Closed-form bounds for a 16-site piece of the square lattice in the Hubbard model

The sites, with one orbital each, lie on a square grid:

 1   2   3   4   5   6
 7   8   9  10  11  12
13  14  15
        16

The 22 nearest-neighbour bonds are 1–2–3–4–5–6, 7–8–9–10–11–12, 13–14–15–16, 1–7, 2–8, 3–9, 4–10, 5–11, 6–12, 7–13, 8–14 and 9–15. The Hamiltonian is H = −t Σ hᵢⱼ + U Σ nᵢ↑nᵢ↓, where hᵢⱼ = Σσ (c†ᵢσ cⱼσ + h.c.) hops along a bond. Here t = 1 and U = 3, so energies are in units of t.

We bracket E₀, the lowest energy of this finite lattice model with 16 electrons, from the bond graph and its spectrum. Working figures are rounded, while bounds come from interval arithmetic.

Bounds are rounded outwards (lower ones down, upper ones up), and working figures to the nearest. Gaps and percentages come from the printed bounds, and a percentage after “at least” is rounded down.

The graph is bipartite, with the eight sites 1, 3, 5, 8, 10, 12, 13 and 15 on one sublattice and eight on the other, so by Lieb's theorem the ground state has spin 0. Its adjacency matrix A has two zero eigenvalues, and the others are ±x, where y = x² solves y⁷ − 22y⁶ + 174y⁵ − 624y⁴ + 1065y³ − 822y² + 270y − 30 = 0. So x = 3.0358, 2.4447, 1.6754, 1.6057, 0.8763, 0.6500 and 0.4816. Dropping the repulsion gives E₀ ≥ −2Σx ≥ −21.539.

At half filling the repulsion equals 1.5Σ(nᵢ − 1)². Shared equally among each site's bonds, it leaves 22 dimers, whose lowest states are singlets at w/2 − √(w²/4 + 4), with w the mean of 3/degree over the two ends.

degrees | bonds | w | energy ≥
1 and 3 | 1 | 2 | −1.2361
2 and 2 | 1 | 3/2 | −1.3861
2 and 3 | 6 | 5/4 | −1.4704
3 and 3 | 7 | 1 | −1.5616
3 and 4 | 6 | 7/8 | −1.6098
4 and 4 | 1 | 3/4 | −1.6599

These add up to −33.6945, worse than dropping the repulsion. Give each site all of its repulsion and half of each hop. Its d neighbours act as one orbital with hopping √d/2, so that star's lowest energy is 0.75 − √(0.5625 + d). With one of degree 1, four of degree 2, nine of degree 3 and two of degree 4, E₀ ≥ −0.5000 − 4×0.8508 − 9×1.1375 − 2×1.3861 = −16.9129.

Langer and Mattis's bound splits H − 12 by spin, into two copies of Tσ + 0.75Σsᵢ(nᵢσ − ½), where Tσ is one spin's hopping and sᵢ = 2nᵢ,−σ − 1 = ±1 is conserved. With s the diagonal matrix of those signs, each is at least −½tr√(A² + 0.5625 − 0.75(As + sA)). Changing sign on one sublattice reverses only the last term, so by concavity it can be dropped:
E₀ ≥ 12 − tr√(A² + 0.5625) ≈ 12 − 2(3.1271 + 2.5572 + 1.8356 + 1.7722 + 1.1534 + 0.9925 + 0.8913) − 2×0.75 = −14.1586, and the certified bound is E₀ ≥ −14.159.

For upper bounds, let the two spins fill the negative levels of −A with opposite staggered potentials ±Δ. At Δ = 1, with ω = √(x² + Δ²), each eigenvalue ±x contributes −x²/ω to the hopping energy and Δ/ω to the total staggered moment.

x | eigenvalues | ω | x²/ω | Δ/ω
3.0358 | 2 | 3.1963 | 2.8834 | 0.3129
2.4447 | 2 | 2.6413 | 2.2627 | 0.3786
1.6754 | 2 | 1.9511 | 1.4387 | 0.5125
1.6057 | 2 | 1.8916 | 1.3630 | 0.5287
0.8763 | 2 | 1.3296 | 0.5775 | 0.7521
0.6500 | 2 | 1.1927 | 0.3542 | 0.8384
0.4816 | 2 | 1.1099 | 0.2090 | 0.9010
0.0000 | 2 | 1.0000 | 0.0000 | 1.0000

The hopping energy is −18.1770, and the moment per site is m = 0.65303. Each site's double occupancy is (1 − mᵢ²)/4, and uneven moments only lower the total, so this spin-density wave's repulsion is at most 12(1 − m²) ≈ 6.8826, and E₀ ≤ −11.294. A self-consistent unrestricted determinant reaches −11.328, with |n↑ − n↓| = 0.79 (16), 0.70 (1, 6, 12), 0.69 (13), 0.64 (5), 0.63 (8, 11), 0.62 (3, 7, 14), 0.61 (10), 0.60 (2, 4) and 0.56 (9, 15) on the sites in brackets.

A product of singlets puts the two-electron ground state on 1–2, 3–9, 4–10, 5–11, 6–12, 7–13, 8–14 and 15–16 (1.5 − √6.25 = −1.0000 each). The other 14 bonds average to zero, so E₀ ≤ −8.000.

With the unrestricted determinant, −14.159 ≤ E₀ ≤ −11.328, a gap of 25% of that state's binding energy from separate sites. A matrix-product state of bond dimension 200 reaches −12.508, so at least 41% of that gap is on the upper side. Redoing the closed-form constructions at other U gives:

U | E₀ ≥ | ≤ spin-density wave | ≤ product of singlets | gap to the best of these
0.5 | −19.894 | −19.577 | −14.124 | 1.6%
1 | −18.446 | −17.646 | −12.492 | 4.5%
2 | −16.051 | −14.060 | −9.888 | 14%
4 | −12.626 | −9.296 | −6.627 | 36%
8 | −8.623 | −5.232 | −3.777 | 65%
16 | −5.066 | −2.714 | −1.969 | 87%